A particle in a convex hexagon

The vertices are A(0, 0), B(6, 0), C(6, 5), D(5, 6), E(2, 5) and F(0, 3). Bound the lowest eigenvalue λ of the continuum −∇² with hard walls.

Bounds are rounded outwards (lower ones down, upper ones up), and mean energies are rounded up. Gaps and errors come from the printed bounds.

Each side has a linear function d that vanishes on it, and a point's distance from it is d/|∇d|.

side | function | length | value at (3, 3) | length/distance
AB | d₁ = y | 6 | 3 | 2
BC | d₂ = 6 − x | 5 | 3 | 5/3
CD | d₃ = 11 − x − y | √2 | 5 | 2/5
DE | d₄ = x + 13 − 3y | √10 | 7 | 10/7
EF | d₅ = x + 3 − y | 2√2 | 3 | 4/3
FA | d₆ = x | 3 | 3 | 1

The area is S = 30, the perimeter P = 21.405, and the last column adds up to Q = 7.8286. As d₁ + d₂ + d₅ = 9, the inradius is R ≤ 9/(1 + 1 + √2) ≤ 2.637. With j = 2.4048255… the first zero of J₀, the classical inequalities for convex regions give:

name | inequality | bound
Hersch | λ ≥ (π/2R)² | 0.3548
Makai | λ ≥ (πP/4S)² | 0.3140
Faber–Krahn | λ ≥ πj²/S | 0.6056
Pólya–Szegő | λ ≤ j²Q/2S | 0.7546
Pólya | λ ≤ (πP/2S)² | 1.257

Next, |∇ψ|² = (∂yψ)² + (∂xψ)². The longest chords in these directions are 6×(0, 1) (between D and (5, 0)) and 6×(1, 0) (between F and (6, 3)). On a chord t×v, the squared derivative along v costs at least π²/t², so λ ≥ π²(1/36 + 1/36) ≥ 0.5483.

Barta's bound is the infimum of −∇²φ/φ for a positive φ. With φ = d₁ d₂ d₄^0.9 d₅^0.1 d₆^0.9 that ratio is

0.9/d₄² + 0.18/d₅² + 0.09/d₆² + 5.4/(d₁d₄) + 0.2/(d₁d₅) + 1.8/(d₂d₄) + 0.2/(d₂d₅) + 1.8/(d₂d₆) − 0.72/(d₄d₅) − 1.62/(d₄d₆) − 0.18/(d₅d₆).

Exact Bernstein coefficients on 13 triangles show it to be at least 0.495. At (2.7, 2.6), where d = (2.6, 3.3, 5.7, 7.9, 3.1, 2.7), it is 0.4970. This bound is below Faber–Krahn's.

Crouzeix–Raviart elements prove λ₂ ≥ 1.47, so Temple's bound is mean − variance/(1.47 − mean). The trial states are d₁d₂d₃d₄d₅d₆ times a polynomial. The mean energy and variance below belong to the polynomial that is best for Temple, and Rayleigh's upper bound has its own.

degree | terms | mean | variance | Temple | Rayleigh | gap/Rayleigh | time
0 | 1 | 0.8877 | 0.529 | no bound | 0.8877 | – | 7 ms
1 | 3 | 0.7439 | 0.1411 | 0.5495 | 0.7156 | 23% | 7 ms
2 | 6 | 0.7657 | 0.1492 | 0.5538 | 0.6878 | 19% | 8 ms
4 | 15 | 0.7651 | 0.1365 | 0.5714 | 0.6710 | 15% | 20 ms
6 | 28 | 0.74117 | 0.1115 | 0.5881 | 0.6668 | 12% | 20 ms
8 | 45 | 0.7239 | 0.0918 | 0.6008 | 0.66555 | 9.7% | 40 ms

Lehmann–Goerisch with 641 quintic finite-element functions gives 0.6646109 ≤ λ ≤ 0.6646116. Measured from the latter, Temple's error at degree 8 is about 68 times Rayleigh's. At E, with 153.4°, ψ grows as r^1.17, but these polynomials as r².